A strict-correlation bound on the ground state of five electrons hopping on 5 sites of a triangular lattice

A finite lattice model has five spin-½ electrons, at most two per site. Along two unit vectors at 60°, the sites are A (0,0), B (1,0), C (2,0), D (1,1), E (2,1):

  A B C
     D E

The Coulomb pair energy 60/r is rounded to w = 60, 35, 30, 23 at squared distances r² = 1, 3, 4, 7. A pair on one site has w = 90. A trap 3r² around B gives the rounded site energies v = A 3, B 0, C 3, D 3, E 9. With n_i counting the particles on site i, the Hamiltonian is Ĥ = T + Σ v_i n_i + W, where W is the total repulsion and T hops with amplitude −t = −10 along the bonds AB, BC, BD, CD, CE, DE. E₀ is its lowest eigenvalue.

Bounds are rounded outwards (lower ones down, upper ones up). Gaps come from the printed numbers.

The pair energies are
   A  B  C  D  E
A 90 60 30 35 23
B    90 60 60 35
C       90 60 60
D          90 60
E             90

Upper bounds. Without hopping, the best configuration (list of occupied sites) is AACDE, with repulsion 90 + 30 + 35 + 23 + 30 + 35 + 23 + 60 + 60 + 60 = 446 and site energy 21, so E₀ ≤ 467. A trial vector from diagonalizing 100 states of least |S_z| gives E₀ ≤ 433.55, with ⟨n⟩ = A 1.88, B 0.36, C 0.89, D 0.63, E 1.25 (rounding makes them total 5.01). Gaps are relative to the 33.45 that hopping gains.

Lower bounds. For any potential u, Ĥ = (T + Σ (v_i + u_i) n_i) + (W − Σ u_i n_i). The first part describes free fermions, and is at least the sum of its lowest filled levels, which are rounded down here. The second is classical, and is at least its minimum over the 51 configurations.
1. Take u = 0. The filled levels sum to −2·23.39 − 2·3.87 + 10.76 = −43.76. The classical minimum is 446, at AACDE. So E₀ ≥ 402.24 (gap 94%).
2. Take u = −v, which leaves bare hopping. The filled levels sum to −2·26.42 − 2·7.24 + 5.89 = −61.43. The classical minimum is 446 + 21 = 467, at AACDE. So E₀ ≥ 405.57 (gap 84%).
3. Take the mean field of the trial occupations, Σ_{j≠i} w_ij ⟨n_j⟩ + 45⟨n_i⟩, rounded and shifted: u = (0, 80, 47, 60, 19). The filled levels sum to 2·1.62 + 2·19.38 + 48.20 = 90.20. The classical minimum is 483 − 206 = 277, at ABCDE. So E₀ ≥ 367.20 (gap 198%).
4. Maximize over u, which is Kohn–Sham theory with the strictly correlated functional, and round: u = (2, 26, 5, 5, 0). The filled levels sum to −2·15.59 + 2·1.73 + 16.01 = −11.71. The classical minimum is 462 − 30 = 432, at AABEE (tied with AACDE and ABBEE). So E₀ ≥ 420.29 (gap 40%).

Before u is rounded, mixtures of the free ground states and of the classical minima share one density, A 1.77, B 0.46, C 0.76, D 0.76, E 1.24 (uncertified; rounding makes them total 4.99). The determinant of the filled levels is itself a trial state, with energy at most 439.4. The gap of 13.26 has two sources: the trial vector lies 3.36 above step 4's sum of levels and 9.90 above its classical minimum. Eight of the vector's likeliest configurations are
configuration | repulsion W | Σu | W − Σu above its minimum | probability
AACDE | 446 | 14 | 0 | 0.360
AACEE | 452 | 9 | 11 | 0.109
AACCE | 466 | 14 | 20 | 0.109
AABCE | 471 | 35 | 4 | 0.097
AABDE | 481 | 35 | 14 | 0.061
AABEE | 462 | 30 | 0 | 0.052
AADEE | 462 | 9 | 21 | 0.049
ABCDE | 483 | 38 | 13 | 0.045

Changing the hopping, with u optimized anew and each gap relative to that hopping's gain:
t | E₀ ≥, with u = 0 | E₀ ≥, best u | E₀ ≤ | gap
1 | 452.0 | 463.757 | 466.575 | 663%
3 | 442.6 | 455.98 | 463.05 | 179%
10 | 402.2 | 420.29 | 433.55 | 40%
30 | 280.2 | 303.96 | 321.86 | 12%
100 | −149.3 | −120.70 | −100.34 | 3.6%